Choosing N-representability conditions beyond P, Q and G: the valence electrons of the molecule [MgH][Cl] with its Cl–Mg–H angle at 145°

The molecule ClHMg (SMILES [MgH][Cl]), with its Cl–Mg–H angle set to 145°. It lies in the xy plane. Bond lengths in Å: Mg–Cl 2.11; Mg–H 1.57. We keep 10 electrons in 9 localized RHF/cc-pVDZ orbitals, and freeze the other 20. Filled in the mean field: 1 = σ(Mg–Cl), 2 = sp(Cl), 3 = p(Cl), 4 = pz(Cl), 5 = σ(Mg–H). Empty: 6 = p(Mg), 7 = pz(Mg), 8 = σ*(Mg–Cl), 9 = σ*(Mg–H).

H = Σ h_pq E_pq + ½ Σ (pq|rs)(E_pq E_rs − δ_qr E_ps), where E_pq = a_p†a_q + b_p†b_q, and a and b annihilate up and down electrons. Our bounds are for this finite model, defined by these rounded integrals, with h_pq = h_qp, (pq|rs) = (qp|rs) = (rs|pq) and all others zero. Repulsion integrals under 12 were replaced by their mean field. All energies are in millihartree.
h11 = −4452, h22 = −4158, h33 = −3900, h44 = −3894, h55 = −2237, h66 = −2029, h77 = −2052, h88 = −2533, h99 = −1773, h12 = −346, h13 = −8, h15 = −25, h18 = 500, h19 = −6, h25 = 14, h26 = 72, h28 = 39, h29 = −110, h35 = −7, h36 = 307, h39 = 148, h47 = 326, h56 = −14, h58 = −135, h59 = 105, h68 = −6, h69 = −94, h89 = −140
(11|11) = 633, (11|22) = 415, (11|33) = 483, (11|44) = 483, (11|55) = 186, (11|66) = 234, (11|77) = 238, (11|88) = 350, (11|99) = 196, (22|22) = 622, (22|33) = 472, (22|44) = 472, (22|55) = 142, (22|66) = 188, (22|77) = 190, (22|88) = 271, (22|99) = 153, (33|33) = 502, (33|44) = 447, (33|55) = 160, (33|66) = 209, (33|77) = 204, (33|88) = 296, (33|99) = 170, (44|44) = 500, (44|55) = 158, (44|66) = 201, (44|77) = 213, (44|88) = 296, (44|99) = 168, (55|55) = 516, (55|66) = 239, (55|77) = 243, (55|88) = 201, (55|99) = 429, (66|66) = 261, (66|77) = 226, (66|88) = 227, (66|99) = 234, (77|77) = 253, (77|88) = 227, (77|99) = 237, (88|88) = 270, (88|99) = 203, (99|99) = 388
(12|12) = 19, (13|13) = 77, (14|14) = 77, (18|18) = 49, (23|23) = 59, (24|24) = 59, (28|28) = 12, (34|34) = 27, (36|36) = 15, (38|38) = 13, (47|47) = 17, (48|48) = 13, (56|56) = 18, (57|57) = 19, (59|59) = 107, (67|67) = 16, (68|68) = 26, (69|69) = 26, (78|78) = 26, (79|79) = 29
(11|18) = −97, (11|19) = −18, (11|28) = −17, (11|29) = 13, (11|36) = −39, (11|39) = −16, (11|47) = −42, (11|58) = 24, (11|59) = 12, (11|69) = 19, (11|89) = 15, (22|12) = 42, (22|18) = −68, (22|26) = −21, (22|28) = 26, (22|29) = 24, (22|36) = −61, (22|39) = −27, (22|47) = −65, (22|58) = 16, (22|69) = 18, (33|12) = 31, (33|18) = −74, (33|26) = −13, (33|29) = 15, (33|36) = −54, (33|39) = −23, (33|47) = −48, (33|58) = 19, (33|69) = 22, (44|12) = 30, (44|18) = −73, (44|26) = −13, (44|29) = 15, (44|36) = −46, (44|39) = −19, (44|47) = −57, (44|58) = 18, (44|69) = 18, (55|18) = 13, (55|19) = 12, (55|28) = −15, (55|36) = 12, (55|47) = 12, (55|56) = 14, (55|58) = −19, (55|59) = −129, (55|68) = 18, (55|89) = 12, (66|28) = −17, (66|69) = −13, (77|28) = −16, (77|89) = 14, (88|18) = −18, (88|28) = −14, (88|58) = 14, (88|89) = 12, (99|28) = −15, (99|59) = −104, (99|68) = 13
(12|47) = −12, (13|23) = 39, (13|26) = −15, (13|68) = 21, (14|24) = 39, (14|27) = −16, (14|78) = 22, (18|36) = 20, (18|47) = 21, (23|26) = −16, (24|27) = −18, (36|47) = 12, (56|69) = 18, (57|79) = 21, (78|79) = 16

How cheaply can we bound the energy E of the lowest singlet to within 0.05? The variational 2-RDM (two-electron reduced density matrix) lower bound, or bootstrap, is a semidefinite program. Its unknowns are the one- and two-body moments (expectation values), and it minimizes ⟨H⟩ under conditions that the true state meets. The moments that it finds, the minimizer, need not be those of any state. They can be taken real, and averaged over spin rotations and the changes of orbitals' signs that leave H unchanged. We start with the sum rules ⟨N⟩ = 10, ⟨E_pq N⟩ = 10⟨E_pq⟩ and ⟨S²⟩ = 0, and with ⟨O†O⟩ ≥ 0 for every O that removes two electrons (the P condition), adds two (Q) or moves one (G). At each step we try further conditions, going on to larger ones, up to a limit, if none gains much. We shortlist them by their results, and from that list keep the cheapest that meets the target, or else the cheapest that gains at least half as much as the best.

For orbital 1, say, α1 = a1†a1, β1 = b1†b1, α1′ = 1 − α1, n1 = E11, m1 = 2 − n1, S1 is its spin, and d1 projects on double occupation. A configuration lists the number of electrons in each orbital. The upper bound comes from a trial state, here the lowest singlet eigenvector, at −21492.018. Its main configurations, with their weights rounded down, are 222220000 97.8%, 222200002 1.2%, 122120110 0.13%, 121221010 0.12%, 022220020 0.09%, 221121100 0.07%. Numbers are computed in floating point unless they are called proved. Proved bounds are rounded outwards. Unproved energies and gains can be off by 1 in their last digit, as we round them so that they add up. Working uses the printed numbers, an expectation value given without working uses the unrounded moments, and a 0 may be a small number rounded.

Step 1. P, Q and G give −21493.060, which leaves a gap of 1.042. We show a few of the moments, rounded, in units of 10⁻⁵. We mostly pick ones that differ a lot from the trial state's, or that a test below depends on.
moment | meaning | trial state | minimizer
d7 | pz(Mg) doubly occupied | 66 | 137
m4m5 | holes in pz(Cl) times holes in σ(Mg–H) | 17 | 685
m5n7 | holes in σ(Mg–H) times electrons in pz(Mg) | 136 | 774
m5n8 | holes in σ(Mg–H) times electrons in σ*(Mg–Cl) | 111 | 835
S4·S7 | spin correlation of pz(Cl) and pz(Mg) | −196 | −206
E65² | a pair from σ(Mg–H) to p(Mg) | −3610 | −5220
E75² | a pair from σ(Mg–H) to pz(Mg) | −3422 | −4925
Against the trial state, the minimizer changes the terms of H that move no electrons by +1.85. Among the others, it saves most on moving a pair from σ(Mg–H) to p(Mg) (−0.29), then a pair from σ(Mg–H) to pz(Mg) (−0.29), then a pair from σ(Mg–H) to σ*(Mg–H) (−0.23).
With K = n6 + n7 + n8 + n9 electrons excited, ⟨K(K − 1)⟩/⟨K⟩ would be 1 for double excitations alone. It is 1.01 in the trial state and 1.77 in the minimizer, whose excitations come in larger bunches.

To find the numbered tests, we scan thousands of simple inequalities at the minimizer, and pick a few that it breaks, favouring short ones with a large estimated gain.

(1) X = α4′ + β7 − α7 takes integer values, so X(X − 1) ≥ 0.
⟨½X(X − 1)⟩ = ⟨α7 − α4′α7 + α4′β7 − α7β7⟩ = 264 − 248 + 110 − 137 = −11, which is impossible. The trial state gives 0.3.

Erdahl's T1 condition is ⟨O†O + OO†⟩ ≥ 0 for any sum O of products of three annihilators. The three-body terms cancel. Braces limit O to some orbitals. Three sets in braces give the orbitals for each of O's three factors. Doublet or quartet limits O to that spin. We can ask that a few orbitals have a positive reduced density matrix, with only the electron numbers and spins that the other orbitals can complete. Its higher moments are new unknowns, shared with any other condition on those orbitals. Occupation probabilities are only the diagonal of a density matrix: each pattern of up and down electrons on the orbitals gets a nonnegative probability.
A condition's cost is its number of Lagrange multipliers: one for an equation or inequality, and r(r + 1)/2 for each spin block with r rows, which makes 10044 for P, Q and G. Its least eigenvalue is that of its matrix at the current minimizer, in the moments' units, with a row for each distinct product of operators. Its gain is the rise in the bound when we add it and solve again. A density matrix has a row for each allowed state. Higher moments are chosen to make the least eigenvalue as large as possible, even where kept conditions share them.
To search for good orbitals for a type of condition, we estimate the gains of many choices, solve with up to three of the most promising, and list the best. Other candidates may just take the orbitals of a numbered test. In all we solve with 13 conditions, and list 8.
condition | cost | least eigenvalue | gain
(1) alone | 1 | – | 0.007
density matrix of {4,7} | 15 | −2.5 | 0.007
occupation probabilities of {4,5,7,9} | 136 | −0.16 | 0.007
density matrices of {3,6,9}, {4,5,7}, {4,7,8} and {4,7,9} | 420 | −6.3 | 0.158
T1 on {5,6,7,8,9} | 875 | −149 | 0.224
density matrix of {5,6,7,9} | 945 | −4.0 | 0.277
T1 on {5,6,7}{1,5,8,9}{5,6,7,9} | 1312 | −76 | 0.183
doublet T1 on {5,7,9}{4,5,6,9}{4,6,7,8,9} | 1711 | −123 | 0.255
We keep the density matrices of {3,6,9}, {4,5,7}, {4,7,8} and {4,7,9}, and the gap falls to 0.884.

Step 2.
moment | meaning | trial state | minimizer
d9 | σ*(Mg–H) doubly occupied | 1289 | 1323
m4m5 | holes in pz(Cl) times holes in σ(Mg–H) | 17 | 616
m5n8 | holes in σ(Mg–H) times electrons in σ*(Mg–Cl) | 111 | 901
E65² | a pair from σ(Mg–H) to p(Mg) | −3610 | −4951
E96n8 | an electron from p(Mg) to σ*(Mg–H), times electrons in σ*(Mg–Cl) | −6 | 175
⟨K(K − 1)⟩/⟨K⟩ is 1.74, against 1.01 in the trial state.

T2 is like T1, but for products of a creator followed by two annihilators.
(2) This tests the amplitude for moving an electron from p(Mg) to σ*(Mg–H) with the T2 operators u = b9†a8a9, v = b6†a8a9 and w = b3†a1a9, writing (u,v) for ⟨u†v + vu†⟩.
(u,u) = ⟨α8α9β9′ + α8′α9′β9⟩ = ⟨β9 + α8α9 − α8β9 − α9β9⟩ = 1376 + 135 − 155 − 1323 = 33
(v,v) = ⟨β6′α8α9 + β6α8′α9′⟩ = ⟨β6 − β6α8 − β6α9 + α8α9⟩ = 283 − 93 − 75 + 135 = 250
(w,w) = ⟨α1β3′α9 + α1′β3α9′⟩ = ⟨α1′ − α1′β3′ − α1′α9 + β3′α9⟩ = 286 − 34 − 97 + 80 = 235
(u,v) = ⟨b9†b6 − b9†b6α8 − b9†b6α9⟩ = −166 − 45 − (−118) = −93
(u,w) = ⟨−a1†b9†b3a8⟩ = 2
(v,w) = ⟨−a8†b3†b6a1⟩ = −176
For O = 5u + 3v + 2w, (O,O) = 25(33) + 9(250) + 4(235) + 30(−93) + 20(2) + 12(−176) = −847, which is impossible. The trial state gives 142.

(3) X = α1′ + α2′ + α5′ − α8 takes integer values, so X(X − 1) ≥ 0.
⟨½X(X − 1)⟩ = ⟨α8 + α1′α2′ + α1′α5′ − α1′α8 + α2′α5′ − α2′α8 − α5′α8⟩ = 389 + 3 + 125 − 278 + 20 − 48 − 225 = −14, which is impossible. The trial state gives 29.9. Mixing in 14/43.9 ≈ 32% of the trial state would repair it, so alone it can close at most that much of the gap.

The Brillouin conditions are ⟨[H, E_pq]⟩ = 0, which holds in any eigenstate.
We solve with 14 conditions, and list 10.
condition | cost | least eigenvalue | gain
(3) alone | 1 | – | 0.002
Brillouin conditions | 36 | – | 0.002
T2 on {3,6,9}†{9}{1,8} | 99 | −23 | 0.008
density matrices of {1,5,9}, {3,5,6} and {5,8,9} | 315 | −9.7 | 0.084
T1 on {5}{1,2,6,8,9}{1,2,5,6,8,9} | 520 | −53 | 0.036
T1 on {5,6,7,8,9} | 875 | −158 | 0.164
density matrix of {1,2,5,8} | 945 | −0.83 | 0.028
density matrix of {5,6,7,9} | 945 | −3.4 | 0.218
T2 on {5,6,8,9}†{5,9}{5,6,8,9} | 1386 | −155 | 0.074
doublet T1 on {5,6,8}{6,8,9}{1,3,5,7,9} | 1830 | −105 | 0.091
We keep T1 on {5,6,7,8,9}, and the gap falls to 0.720.

Step 3. The unit is now 10⁻⁴.
moment | meaning | trial state | minimizer
m3m5 | holes in p(Cl) times holes in σ(Mg–H) | 2 | 39
m4m5 | holes in pz(Cl) times holes in σ(Mg–H) | 2 | 43
m5n8 | holes in σ(Mg–H) times electrons in σ*(Mg–Cl) | 11 | 68
E65² | a pair from σ(Mg–H) to p(Mg) | −361 | −456
E81² | a pair from σ(Mg–Cl) to σ*(Mg–Cl) | −607 | −654
⟨K(K − 1)⟩/⟨K⟩ is 1.53, against 1.01 in the trial state.

T2′ extends T2 by letting each of its two squares add its own single annihilators, on any of the same orbitals, to O.
We solve with 20 conditions, and list 12.
condition | cost | least eigenvalue | gain
Brillouin conditions | 36 | – | 0.002
occupation probabilities of {5,6,8,9} | 136 | 0.02 | 0.000
density matrices of {1,5,9}, {4,6,7}, {5,8,9} and {6,8,9} | 420 | −0.43 | 0.061
T1 on {3,4}{5,6,9}{5,6,7,9} | 543 | −3.0 | 0.022
T1 on {3,4,6,7,9} | 875 | −2.7 | 0.018
density matrix of {5,6,7,9} | 945 | −0.18 | 0.113
density matrix of {5,6,8,9} | 945 | −0.23 | 0.126
T2 on {1,5,8,9}†{4,7}{3,6,9} | 1476 | −3.1 | 0.029
density matrices of {3,6,8,9} and {5,6,8,9} | 1890 | −0.24 | 0.189
T1 on {1,3,5,6,8,9} | 2695 | −4.8 | 0.048
T2′ on {5,6,8,9} | 2928 | −9.1 | 0.065
quartet T2 on {1,5,6,7,8,9}†{3,5,6,7,9}{4,5,6,7,9} | 4095 | −4.2 | 0.082
We keep the density matrix of {5,6,8,9}, and the gap falls to 0.594.

Step 4.
moment | meaning | trial state | minimizer
m4m5 | holes in pz(Cl) times holes in σ(Mg–H) | 2 | 38
m5n7 | holes in σ(Mg–H) times electrons in pz(Mg) | 14 | 54
n7n8 | electrons in pz(Mg) times electrons in σ*(Mg–Cl) | 16 | 33
n7n9 | electrons in pz(Mg) times electrons in σ*(Mg–H) | 2 | 24
E81² | a pair from σ(Mg–Cl) to σ*(Mg–Cl) | −607 | −646
Against the trial state, the minimizer changes the terms of H that move no electrons by +1.27. Among the others, it saves most on moving a pair from σ(Mg–Cl) to σ*(Mg–Cl) (−0.19), then a pair from σ(Mg–H) to pz(Mg) (−0.16), then a pair from σ(Mg–H) to σ*(Mg–H) (−0.14).
⟨K(K − 1)⟩/⟨K⟩ is 1.34, against 1.01 in the trial state.

(4) This tests the amplitude for moving two electrons from σ(Mg–Cl) and pz(Mg) to pz(Cl) and σ*(Mg–Cl) with the T2 operators u = a7†a8a9, v = a4†a1a9, w = a7†a5a9 and x = b9†b7a8.
(u,u) = ⟨α7′α8α9 + α7α8′α9′⟩ = ⟨α7 − α7α8 − α7α9 + α8α9⟩ = 26 − 8 − 6 + 1 = 13
(v,v) = ⟨α1α4′α9 + α1′α4α9′⟩ = ⟨α1′ − α1′α4′ − α1′α9 + α4′α9⟩ = 27 − 4 − 1 + 6 = 28
(w,w) = ⟨α5α7′α9 + α5′α7α9′⟩ = ⟨α9 + α5′α7 − α5′α9 − α7α9⟩ = 136 + 14 − 134 − 6 = 10
(x,x) = ⟨β7α8β9′ + β7′α8′β9⟩ = ⟨β9 + β7α8 − β7β9 − α8β9⟩ = 136 + 8 − 6 − 3 = 135
(u,v) = ⟨a4†a8†a7a1⟩ = −18
(u,w) = ⟨−a8†a5α7 + a8†a5α9⟩ = −4 + 0 = −4
(u,x) = ⟨−a9†b9†b7a7⟩ = −24
(v,w) = ⟨a1†a7†a5a4⟩ = 0
(v,x) = 0
(w,x) = 0
For O = 5u + 3v + w + x, (O,O) = 25(13) + 9(28) + 10 + 135 + 30(−18) + 10(−4) + 10(−24) + 6(0) + 6(0) + 2(0) = −98, which is impossible. The trial state gives 47.

We solve with 13 conditions, and list 9.
condition | cost | least eigenvalue | gain
(4) with any coefficients | 10 | −2.7 | 0.018
occupation probabilities of {5,6,7,9} | 136 | 0.01 | 0.000
density matrices of {1,2,8}, {4,6,7}, {5,7,8} and {5,7,9} | 420 | −0.24 | 0.025
T2 on {7,8,9}†{3,4}{4,6,7,9} | 1266 | −2.6 | 0.027
density matrices of {3,6,8,9} and {5,6,8,9} | 1890 | −0.07 | 0.063
T1 on {1,4,5,7,8,9} | 2695 | −3.8 | 0.035
T1 on {1,4,5,6,7,8,9} | 6958 | −4.9 | 0.064
T2 on {3,4,6,7,9}†{6,7,9}{3,4,5,6,7} | 10345 | −4.6 | 0.047
T2′ on {5,6,7,8,9} | 10455 | −10 | 0.207
We keep T2′ on {5,6,7,8,9}, and the gap falls to 0.387.

Step 5.
moment | meaning | trial state | minimizer
n6 | electrons in p(Mg) | 42 | 51
m3m5 | holes in p(Cl) times holes in σ(Mg–H) | 2 | 15
m5n8 | holes in σ(Mg–H) times electrons in σ*(Mg–Cl) | 11 | 28
E81² | a pair from σ(Mg–Cl) to σ*(Mg–Cl) | −607 | −647
E95² | a pair from σ(Mg–H) to σ*(Mg–H) | −2250 | −2264
⟨K(K − 1)⟩/⟨K⟩ is 1.17, against 1.01 in the trial state.

We solve with 11 conditions, and list 9.
condition | cost | least eigenvalue | gain
Brillouin conditions | 36 | – | 0.002
density matrix of {3,6,8,9} | 945 | −0.04 | 0.048
T1 on {1,2,3,4,6,7,8} | 6958 | −1.1 | 0.016
T1 on {1,4,5,6,7,8,9} | 6958 | −1.6 | 0.011
T1 on {1,3,4,5}{5,6,7,8,9}{1,3,4,6,7,8,9} | 11196 | −2.2 | 0.025
T1 on {1,2,3,4,6,7,8,9} | 15792 | −1.7 | 0.043
T2 on {1,4,5,6,7,8,9}†{5,7,8,9}{1,2,5,7,8} | 28504 | −1.8 | 0.024
all of T1 | 32490 | −2.9 | 0.085
quartet T2 | 52650 | −2.8 | 0.123
We keep all of T1, and the gap falls to 0.302.

Step 6.
moment | meaning | trial state | minimizer
n6 | electrons in p(Mg) | 42 | 48
m3m5 | holes in p(Cl) times holes in σ(Mg–H) | 2 | 11
m5n8 | holes in σ(Mg–H) times electrons in σ*(Mg–Cl) | 11 | 25
E81² | a pair from σ(Mg–Cl) to σ*(Mg–Cl) | −607 | −630
E95² | a pair from σ(Mg–H) to σ*(Mg–H) | −2250 | −2263

We solve with 5 conditions, and list 4.
condition | cost | least eigenvalue | gain
density matrix of {3,6,8,9} | 945 | −0.03 | 0.031
density matrices of {1,2,8,9} and {3,6,8,9} | 1890 | −0.03 | 0.037
quartet T2 | 52650 | −1.2 | 0.067
T2 on {1,3,4,6,7,8,9}†{1,3,6,7,8,9}{1,3,4,6,7,8,9} | 67494 | −0.86 | 0.023
We keep the density matrices of {1,2,8,9} and {3,6,8,9}, and the gap falls to 0.265.

We stop here, as the program now has too many unknowns.

These six additions cost 47075, and fall short of the target. Leaving out each addition in turn would lose 0.012, 0.000, 0.019, 0.064, 0.069 and 0.037. For comparison, P, Q and G would leave 0.492 with all of T1 at a cost of 32490, or 0.021 with all of T2′ at a cost of 332028.

For the conditions that we kept, the Lagrange multipliers write H as a constant plus terms with nonnegative expectation values (a sum-of-squares certificate, too long to print). Rounding them and the trial state, checking in exact arithmetic and rounding the result outwards proves −21492.284 ≤ E ≤ −21492.017.
Evaluating the certificate in the trial state shows where the remaining gap is, rounded so as to add up: 0.013 in P, 0.040 in Q, 0.075 in G, 0.003 in the density matrices of {3,6,9}, {4,5,7}, {4,7,8} and {4,7,9}, 0.013 in the density matrix of {5,6,8,9}, 0.053 in T2′ on {5,6,7,8,9}, 0.051 in all of T1 and 0.017 in the density matrices of {1,2,8,9} and {3,6,8,9}. The other condition has under 0.001.